Delsarte–Yudin and Cohn–Woo three-point bounds for 12 particles on the sphere S⁷ with the Gaussian core exp(−1.5r²)

N = 12 classical particles lie on the unit sphere in ℝ⁸, and r is the chord between two. The energy E sums exp(−1.5r²) over all 66 pairs, and E₀ is its minimum.

Bounds are rounded outwards (lower ones down, upper ones up). The percentages that pairs and triples leave or close come from the printed bounds.

With t = x·y = 1 − r²/2, a pair has f(t) = exp(3t − 3). The zonal polynomials of S⁷ are P₁ = t, P₂ = (8t² − 1)/7, P₃ = (10t³ − 3t)/7, P₄ = (40t⁴ − 20t² + 1)/21, … By the addition theorem, each structure factor S_k = 1 + (1/6) Σ_pairs P_k(t) is a sum of squares. For h = Σ c_k P_k,
E = 72 c₀ − 6 h(1) + Σ_pairs (f − h) + 6 Σ_(k≥1) c_k S_k,
so E₀ ≥ 72 c₀ − 6 h(1) if h ≤ f and c₁, c₂, … ≥ 0.

Where should h touch f? The uniform moments are ⟨t^j⟩ = 0, 1/8, 0, … If S₁ to S_m vanished, a particle's 11 partners would have Σ t^j = 12⟨t^j⟩ − 1 = −1, 1/2, −1, … up to j = m. Rule m, the Gauss or Radau quadrature for these sums, puts w partners at each root t of a polynomial. As f's derivatives are nonnegative, its Hermite interpolant there is an h ≤ f. Each has c_k ≥ 0, and proves E₀ ≥ 6 Σ w f. The last column is the rule's own 1 + Σ w P_(m+1)(t), which no real configuration can make negative. All entries are calculated from the unrounded t and w.
m | polynomial | t (w) | f(t) | lower bound | S_(m+1)
1 | 11t + 1 | −1/11 (11) | 0.03790 | 2.501 | −0.47
2 | (t + 1)(20t + 1) | −1 (0.47), −1/20 (10.53) | 0.002479, 0.04285 | 2.7134 | 0.75
At m = 3, 6t² + 14t + 1 has a root outside (−1, 1). Rule 2 has S₄ = 2.0, S₅ = 0.40, S₆ = 1.3, S₇ = 0.60, S₈ = 1.6, and nothing negative up to k = 14, so by duality those degrees add nothing.

For an explicit h of degree 2, round the nodes to −1, −0.05, −0.05 (doubled where h is tangent). Calculated unrounded and shown to 6 decimals, f's divided differences are
order 0: 0.002479, 0.042852, 0.042852
order 1: 0.042498, 0.128556
order 2: 0.090587
h = 0.002479 + 0.042498(t + 1) + 0.090587(t + 1)(t + 0.05)
= 0.049506 + 0.137615t + 0.090587t²
= 0.06083 + 0.137615 P₁ + 0.079264 P₂.
Here f − h = (t + 1)(t + 0.05)² f⁽³⁾(ξ)/6 ≥ 0, h(1) = 0.277709 and E₀ ≥ 2.713.

Could real particles follow rule 2? Call its shells A, B. The polynomials ℓ_a = Σ ℓ_ak P_k that are 1 on shell a and 0 on the others are −0.0526 − 1.0526 P₁, 1.0526 + 1.0526 P₁. Sums of their products would be uniform averages, so a pair in shell c, at t, would carry 12 Σ ℓ_ak ℓ_bk P_k(t)/n_k − ℓ_a(1)δ_bc − ℓ_b(1)δ_ac triangles with the other sides a and b, where n_k = 1, 8 counts harmonics. The table uses the unrounded t and ℓ.
ab on c | Gram determinant | count
AA on A | −4 | 0.582
AB on A | −1.103 | −1.108
BB on A | −0.01 | 11.634
AA on B | −1.103 | −0.05
AB on B | −0.01 | 0.524
BB on B | 0.992 | 9.003
The count is negative for AB on A and AA on B. The count is positive, although a negative determinant forbids the triangle, for AA on A, BB on A and AB on B.

For three distinct particles x, y, z let u = x·y, v = x·z, p = y·z − uv and q = (1 − u²)(1 − v²). The zonal polynomials of the azimuths about x become Q₀ = 1, Q₁ = p, Q₂ = (7p² − q)/6, Q₃ = (3p³ − pq)/2, Q₄ = (33p⁴ − 18p²q + q²)/16, Q₅ = (143p⁵ − 110p³q + 15pq²)/48, … Averaged over triples, M_k[i, j] = 10⟨u^i v^j Q_k⟩ + ⟨u^(i+j) (1 − u²)^k⟩ is positive semidefinite, by the same addition theorem, and the Gram determinant requires q ≥ p². A semidefinite program adds this up to total degree D, and interval arithmetic verifies its bound.
D | moments | nearest shells t (w) with w > 0.06, uncertified | lower bound | seconds
4 | 10 | −1 (0.5), −0.09 (5.9), −0.001 (4.6) | 2.7376 | 0.1
6 | 22 | −0.9 (0.6), −0.09 (5), 0 (5.4) | 2.7593 | 0.4
8 | 40 | −0.93 (0.4), −0.35 (1), −0.02 (9.6) | 2.7842 | 0.3
10 | 66 | −1 (0.4), −0.24 (2.6), 0 (8) | 2.7867 | 1.8
12 | 101 | −1 (0.4), −0.24 (2.6), 0 (8) | no gain | 0.9
14 | 146 | −1 (0.4), −0.24 (2.6), 0 (8) | no gain | 3.5

The best of 1000 numerical descents has, numerically, 2 kinds of site (6 + 6). Its pairs lie at t = −1 (×3), −1/5 (×15), 0 (×48), where f = 0.002479, 0.02732, 0.04979. Its verified energy gives 2.7867 ≤ E₀ ≤ 2.8071. Random positions average 5.607, so the correlation energy (the amount that the upper bound saves) is 2.800. Pairs alone leave 3.3% of the correlation energy. Triples close 25.8% of that at D = 4, 49.0% at D = 6, 75.6% at D = 8, 78.2% at D = 10, 78.2% at D = 12 and 78.2% at D = 14, leaving 0.73%.

At D = 6 the gain over pairs (uncertified) falls to 16% without M₁ and 29% without M₂. It stays above 95% without any one of q ≥ p², M₀ and M₃. At D = 10, S₁ to S₄ are 0, 0.047, 0.81, 1.8 in the relaxed optimum (where 0 means under 10⁻⁴) and 0, 0.11, 0.69, 1.9 in the trial. On the trial, the certificate's slack comes from M₂ (over 99%) and smaller terms (under 1%). No pair's slack can exceed the gap, so interval bounds on it show that a ground state has every r ≥ 0.48.